The order of the levels of a soft-core van der Waals well

In the continuum in three dimensions, H = −∇² + V(r) (ħ = 1, mass ½), with V(r) = −200/(1 + r⁶). A level's label starts with its number of radial nodes plus one. In what order do the lowest levels come, and how short a proof does each step have?

Bounds are rounded outwards (lower ones down, upper ones up), and each staircase's heights away from the curve that it bounds, sometimes with an extra margin. Gaps between levels come from the printed numbers.

At a fixed energy ε, the reduced radial function obeys w″ = Qw, with Q = ℓ(ℓ + 1)/r² + (V − ε). By Sturm's theorem its zeros count the sector's levels below ε, and raising Q can only remove zeros. So a staircase above Q can prove that one level is below ε, and a staircase below Q that the next is above. The table lists consecutive levels from a validated integration, with the running number of states, not counting spin. It then gives the gap to the next level, between the middles of their intervals and relative to the lower one's binding energy, a separating ε, and the fewest steps found for the two staircases, with at most 60 each and round radii.

level | E between | states | gap | ε | steps
1s | −184.2 and −184.1 | 1 | 8.0% | −180 | 5 + 2
1p | −169.5 and −169.4 | 4 | 10% | −161 | 8 + 4
1d | −152.19 and −152.18 | 9 | 3.2% | −149 | 21 + 18
2s | −147.29 and −147.28 | 10 | 9.7% | −140 | 6 + 6
1f | −133.02 and −133.01 | 17 | 4.9% | −130 | 24 + 29
2p | −126.44 and −126.43 | 20 | 11% | −119 | 17 + 7
1g | −112.28 and −112.27 | 29 | 6.5% | −109 | 23 + 29
2d | −104.98 and −104.97 | 34 | 2.7% | – | none found
3s | −102.19 and −102.18 | 35 | – | – | –

Three of these pairs of staircases are written out below. On a step of height ±k², let a be k times its length. Then y = w′/w becomes k(y + k tanh a)/(k + y tanh a) for +k², and k(y − k tan a)/(k + y tan a) for −k². w starts at zero, and the last step adds a zero if it's entered with y < −k. A wall is an infinitely high step, which starts w at zero or ends the count. Each row gives the radius where a step ends, its height (proved in interval arithmetic), a, the new y and the zeros so far. The proof itself uses unrounded a and y.

For 1d < −149, Q = 6/r² + 149 − 200/(1 + r⁶), and a staircase above Q must give at least one zero:
r | height | a | y | zeros
0.125 | wall | – | ∞ | 0
0.195 | 333.1 | 1.278 | 21.33 | 0
0.245 | 106.9 | 0.5170 | 13.25 | 0
0.29 | 49.1 | 0.3153 | 9.757 | 0
0.33 | 20.5 | 0.1811 | 7.624 | 0
0.37 | 4.4 | 0.08390 | 5.980 | 0
0.41 | −6.6 | 0.1028 | 4.609 | 0
0.44 | −14.3 | 0.1134 | 3.669 | 0
0.48 | −18.5 | 0.1720 | 2.544 | 0
0.52 | −22.5 | 0.1897 | 1.481 | 0
0.61 | −24.9 | 0.4491 | −0.8085 | 0
0.65 | −22.7 | 0.1906 | −1.786 | 0
0.69 | −18.9 | 0.1739 | −2.748 | 0
0.72 | −14.9 | 0.1158 | −3.486 | 0
0.75 | −10.1 | 0.09534 | −4.234 | 0
0.79 | −2.2 | 0.05933 | −5.205 | 0
0.83 | 7 | 0.1058 | −6.215 | 0
0.88 | 20.2 | 0.2247 | −7.519 | 0
0.95 | 40.4 | 0.4449 | −9.615 | 0
1.1 | 81.8 | 1.357 | −24.54 | 0
∞ | 149.5 | – | k ≈ 12.23 | 1

For 2s > −149, Q = 149 − 200/(1 + r⁶), and a staircase below Q must give at most one zero:
r | height | a | y | zeros
0.52 | −51.1 | 3.717 | 11.02 | 1
0.57 | −47.2 | 0.3435 | 5.439 | 1
0.61 | −44.4 | 0.2665 | 2.960 | 1
0.64 | −41.3 | 0.1928 | 1.565 | 1
0.67 | −38.2 | 0.1854 | 0.3872 | 1
0.7 | −34.5 | 0.1762 | −0.6510 | 1
0.72 | −30 | 0.1095 | −1.270 | 1
0.74 | −26.6 | 0.1032 | −1.851 | 1
0.77 | −22.8 | 0.1432 | −2.690 | 1
0.79 | −16.6 | 0.08149 | −3.195 | 1
0.81 | −11.9 | 0.06899 | −3.668 | 1
0.83 | −7 | 0.05292 | −4.110 | 1
0.87 | −1.8 | 0.05367 | −5.006 | 1
0.91 | 9.4 | 0.1226 | −5.785 | 1
0.95 | 21.4 | 0.1850 | −6.404 | 1
1 | 33.7 | 0.2903 | −6.920 | 1
1.45 | 48.9 | 3.147 | 3.342 | 1
∞ | 129.5 | – | k ≈ 11.38 | 1

For 2s < −140, Q = 140 − 200/(1 + r⁶), and a staircase above Q must give at least two zeros:
r | height | a | y | zeros
0.35 | −59.6 | 2.702 | −16.42 | 0
0.64 | −47.1 | 1.990 | −0.1614 | 1
0.74 | −31.7 | 0.5630 | −3.783 | 1
0.83 | −10.7 | 0.2944 | −7.355 | 1
1 | 40.1 | 1.077 | −29.15 | 1
∞ | 140.1 | – | k ≈ 11.84 | 2

For 1f > −140, Q = 12/r² + 140 − 200/(1 + r⁶), and a staircase below Q must give no zeros:
r | height | a | y | zeros
0.35 | 38.3 | 2.166 | 6.354 | 0
0.46 | −1.5 | 0.1347 | 3.633 | 0
0.75 | −18.1 | 1.234 | −2.476 | 0
0.83 | −8.5 | 0.2332 | −3.969 | 0
0.93 | 6.6 | 0.2569 | −5.433 | 0
∞ | 32.4 | – | k ≈ 5.692 | 0

For 2p < −119, Q = 2/r² + 119 − 200/(1 + r⁶), and a staircase above Q must give at least two zeros:
r | height | a | y | zeros
0.057 | wall | – | ∞ | 0
0.105 | 534.6 | 1.110 | 28.76 | 0
0.15 | 100.5 | 0.4511 | 14.91 | 0
0.19 | 7.9 | 0.1124 | 9.552 | 0
0.23 | −25.5 | 0.2020 | 6.140 | 0
0.275 | −43.1 | 0.2954 | 3.224 | 0
0.33 | −54.4 | 0.4057 | 0.04752 | 0
0.65 | −62.2 | 2.524 | 5.677 | 1
0.71 | −54.3 | 0.4421 | 1.604 | 1
0.76 | −45.2 | 0.3362 | −0.6883 | 1
0.8 | −36.3 | 0.2410 | −2.232 | 1
0.84 | −26.1 | 0.2044 | −3.618 | 1
0.89 | −12 | 0.1732 | −5.169 | 1
0.96 | 9 | 0.2100 | −7.068 | 1
1.05 | 35.4 | 0.5355 | −9.930 | 1
1.35 | 91.8 | 2.874 | 13.74 | 2
∞ | 119.1 | – | k ≈ 10.91 | 2

For 1g > −119, Q = 20/r² + 119 − 200/(1 + r⁶), and a staircase below Q must give no zeros:
r | height | a | y | zeros
0.38 | 58.1 | 2.896 | 7.669 | 0
0.47 | 11.6 | 0.3065 | 5.200 | 0
0.55 | −9.5 | 0.2466 | 3.106 | 0
0.79 | −19.9 | 1.071 | −2.224 | 0
0.87 | −9.9 | 0.2517 | −3.707 | 0
0.97 | 5.9 | 0.2429 | −4.915 | 0
∞ | 31.1 | – | k ≈ 5.577 | 0